The order of the low levels of two electrons on charges 3/2, 1/2 and 1/2 (line, R = 1.5 bohr)

Two electrons move in the continuum around fixed point charges: X(1), X(2) and X(3) lie on a line in that order, with spacing R, where R = 1.5. In atomic units Ĥ = h₁ + h₂ + 1/r₁₂, with h = −∇²/2 − (3/2)/r_X(1) − (1/2)/r_X(2) − (1/2)/r_X(3). Energies omit the Coulomb energy among the centres, (1/4)/1.5 + (3/4)/1.5 + (3/4)/3 ≈ 0.917. The point group is C∞v, of whose rotations about the z axis only multiples of 45° are used to sort the states. Levels are numbered 1¹Σ⁺, 2¹Σ⁺, … in each sector. How much of their order can be proved?

Bounds are rounded outwards (lower ones down, upper ones up). Gaps come from the printed numbers.

The states of h below −0.152 are counted by the eigenvalues above 1 of its Birman–Schwinger kernel. Expanding that in 1518 Sturmians, with a bound on the rest, shows that eigenvalue number 31 is at most 0.957, so there are only 30: 10×σ + 6×π + 3×δ + φ. Gaussian orbitals |i⟩ approximate those, and 5×σ + 3×π + δ more allow for correlation. Bounds on their residuals prove h ≥ Σ eᵢ|i⟩⟨i| − 0.152(1 − P), where P projects on all 43. These are the main ones used below, with their radius about the centre of charge, their mean inverse distance from each kind of centre (which shows where they sit) and their e:

orbital | √⟨r²⟩ | ⟨1/r_X(1)⟩ | ⟨1/r_X(2)⟩ | ⟨1/r_X(3)⟩ | e
1σ | 1.33 | 1.48 | 0.74 | 0.37 | −1.6424
2σ | 2.17 | 0.56 | 0.76 | 0.72 | −0.8806
1π | 2.78 | 0.46 | 0.44 | 0.33 | −0.6195
3σ | 3.71 | 0.43 | 0.35 | 0.25 | −0.5381
4σ | 4.0 | 0.36 | 0.37 | 0.44 | −0.4111

Without repulsion a configuration has its bare energy, the sum of its e. A state with an electron outside P is only known to lie above −1.6424 − 0.152 = −1.7944, a ceiling on every bound from these orbitals. Bazley's projection restores part of the repulsion: by Cauchy–Schwarz, 1/r₁₂ is at least the operator that is (Q r₁₂ Q)⁻¹ on a set Q of configurations and 0 elsewhere, so that replacement lowers every level. Here Q holds all 1849 products, and the true Ĥ in the same space gives upper bounds (16 s). Each gap is relative to the level's distance below the one-electron ion at −1.642.

level | leading configuration (uncertified) | its bare energy | lower | upper | gap
1¹Σ⁺ | (1σ)² 87% | −1.6424 − 1.6424 = −3.2848 | −2.523 | −2.486 | 4.4%
1³Σ⁺ | 1σ 2σ 94% | −1.6424 − 0.8806 = −2.5230 | −2.136 | −2.131 | 1.0%
2¹Σ⁺ | 1σ 2σ 74% | −1.6424 − 0.8806 = −2.5230 | −2.049 | −2.031 | 4.6%
1³Π | 1σ 1π 83% | −1.6424 − 0.6195 = −2.2619 | −1.907 | −1.903 | 1.5%
1¹Π | 1σ 1π 70% | −1.6424 − 0.6195 = −2.2619 | −1.885 | −1.880 | 2.1%
2³Σ⁺ | 1σ 3σ 80% | −1.6424 − 0.5381 = −2.1805 | −1.881 | −1.877 | 1.7%
3¹Σ⁺ | 1σ 3σ 61% | −1.6424 − 0.5381 = −2.1805 | −1.860 | −1.853 | 3.3%
3³Σ⁺ | 1σ 4σ 41% | −1.6424 − 0.4111 = −2.0535 | −1.813 | −1.809 | 2.4%

The same calculation puts every other level at −1.795 or above, so exactly 3·1 + 1·2 + 3·3 + 1·6 = 20 states lie lower, counting each level's spin and spatial degeneracy. The proved order is 1¹Σ⁺ < 1³Σ⁺ < 2¹Σ⁺ < 1³Π < {1¹Π, 2³Σ⁺} < 3¹Σ⁺ < 3³Σ⁺, with overlapping enclosures in braces.

Separate Temple–Lehmann bounds with correlated Gaussians narrow 1¹Σ⁺ to [−2.49037222, −2.49036491], 1³Σ⁺ to [−2.1321163, −2.1320782], 2¹Σ⁺ to [−2.03440, −2.03422] and 1³Π to [−1.904266, −1.904074].

Where one configuration makes up at least half of both a triplet and a singlet of the same symmetry, the best of these enclosures test Hund's rule. The means are those of the pure configuration in each spin:

configuration | levels | ⟨r₁₂⟩ | ⟨1/r₁₂⟩ | singlet − triplet | lower level
1σ 2σ | 1³Σ⁺, 2¹Σ⁺ | 2.75, 2.40 | 0.423, 0.581 | [0.0976782, 0.0978963] | triplet
1σ 1π | 1³Π, 1¹Π | 2.90, 2.67 | 0.409, 0.490 | [0.019074, 0.024266] | triplet
1σ 3σ | 2³Σ⁺, 3¹Σ⁺ | 3.46, 3.36 | 0.344, 0.417 | [0.017, 0.028] | triplet